Smearing bounds for a quantum plasma of two species

Point charges Z fill space on a rigid background of charge density −3/(4πr_s³), with Coulomb forces, in Hartree units. We bound the ground-state energy per particle, ε, at r_s = 0.02, 0.3, 1.5 and 4.

Species | Fixed share | Z | Mass | Statistics
A | 0.9 | 4 | 1 | Bose
B | 0.1 | 5 | 8 | Fermi, one flavour

Bounds are rounded outwards (lower ones down, upper ones up) unless marked ≈, and each species' trial energy is rounded up. Gaps come from the printed numbers.

Following Lieb and Narnhofer, smear each charge over a radius R, with a share Q(y) of it within yR. By Newton's theorem that lowers the repulsion, and with the self-energies Z²α/R added the electrostatic energy is positive. Here α = (1 + ∫₀¹Q²/y² dy)/2. The background costs ZβR²/(2r_s³) more, with β = ∫₀¹y² dQ. The best R = r_s∛(Zα/β) bounds the potential energy by −cZ^(5/3)/r_s, where c = (3/2)∛(α²β).

(a) The density ∝ y(1 + 2y³)(1 − y⁴) has Q = (154/141)y⁴ + (176/141)y⁷ − (77/141)y⁸ − (112/141)y¹¹, so Q²/y² = (23716/19881)y⁶ + (54208/19881)y⁹ − (23716/19881)y¹⁰ + (30976/19881)y¹² − (61600/19881)y¹³ + (5929/19881)y¹⁴ − (39424/19881)y¹⁶ + (17248/19881)y¹⁷ + (12544/19881)y²⁰. Then 2α = 1 + 3388/19881 + 27104/99405 − 2156/19881 + 30976/258453 − 4400/19881 + 5929/298215 − 39424/337977 + 8624/178929 + 1792/59643 = 240155168/197716545, and β = 308/423 + 1232/1269 − 308/705 − 1232/1833 = 48664/82485. So ∛(α/β) = 1.010 and c ≤ 0.9023.

(b) The density ∝ (1 + 2y³)(1 − y²)/y² has Q = (6/5)y − (2/5)y³ + (3/5)y⁴ − (2/5)y⁶, so Q²/y² = 36/25 − (24/25)y² + (36/25)y³ + (4/25)y⁴ − (36/25)y⁵ + (9/25)y⁶ + (8/25)y⁷ − (12/25)y⁸ + (4/25)y¹⁰. Then 2α = 1 + 36/25 − 8/25 + 9/25 + 4/125 − 6/25 + 9/175 + 1/25 − 4/75 + 4/275 = 67124/28875, and β = 2/5 − 6/25 + 2/5 − 3/10 = 13/50. So ∛(α/β) = 1.647 and c ≤ 1.0584.

(c) The density ∝ (1 + 3y)(1 − y⁵)/y² has Q = (21/40)y + (63/80)y² − (7/80)y⁶ − (9/40)y⁷, so Q²/y² = 441/1600 + (1323/1600)y + (3969/6400)y² − (147/1600)y⁵ − (1197/3200)y⁶ − (567/1600)y⁷ + (49/6400)y¹⁰ + (63/1600)y¹¹ + (81/1600)y¹². Then 2α = 1 + 441/1600 + 1323/3200 + 1323/6400 − 49/3200 − 171/3200 − 567/12800 + 49/70400 + 21/6400 + 81/20800 = 131101/73216, and β = 7/40 + 63/160 − 21/320 − 7/40 = 21/64. So ∛(α/β) = 1.397 and c ≤ 0.9611.

The uniform ball has α = β = 3/5 and c = 9/10, the best of these. Here ⟨Z^(5/3)⟩ = 0.9 × 10.07937 + 0.1 × 14.62009 = 10.53344, which one radius for all would raise to ∛(⟨Z²⟩²⟨Z⟩) = ∛(16.9² × 4.1) = 10.54029. Ideal Fermi seas bound the kinetic energy by (0.1 × 0.01843955)/r_s² ≈ 0.001843955/r_s². From above, fermions take the best of a Fermi sea and a polarized determinant of Gaussians on a bcc lattice while bosons take a Bogoliubov state or a bcc crystal of Gaussians. The species are either mixed but independent, or apart in neutral domains, and the table has each one's energy per particle.

r_s | 0.02 | 0.3 | 1.5 | 4
ε ≥, uniform balls of one radius | −469.8 | −31.61 | −6.324 | −2.372
ε ≥, (a) | −470.7 | −31.67 | −6.336 | −2.376
ε ≥, (b) | −552.9 | −37.15 | −7.432 | −2.788
ε ≥, (c) | −501.6 | −33.73 | −6.749 | −2.531
ε ≥, uniform balls with R ∝ ∛Z | −469.4 | −31.58 | −6.320 | −2.370
A mixed | −130.8 (Bogoliubov) | −12.04 (crystal) | −4.233 (crystal) | −1.809 (crystal)
B mixed | −178.9 (crystal) | −19.12 (crystal) | −4.104 (crystal) | −1.571 (crystal)
ε ≤, mixed | −135.6 | −12.74 | −4.220 | −1.785
A apart | −135.8 (Bogoliubov) | −12.22 (crystal) | −4.384 (crystal) | −1.881 (crystal)
B apart | −234.5 (sea) | −36.43 (crystal) | −8.086 (crystal) | −3.126 (crystal)
ε ≤, apart | −145.6 | −14.64 | −4.754 | −2.005
best gap/(0.9⟨Z^(5/3)⟩/r_s) | 68% | 54% | 25% | 15%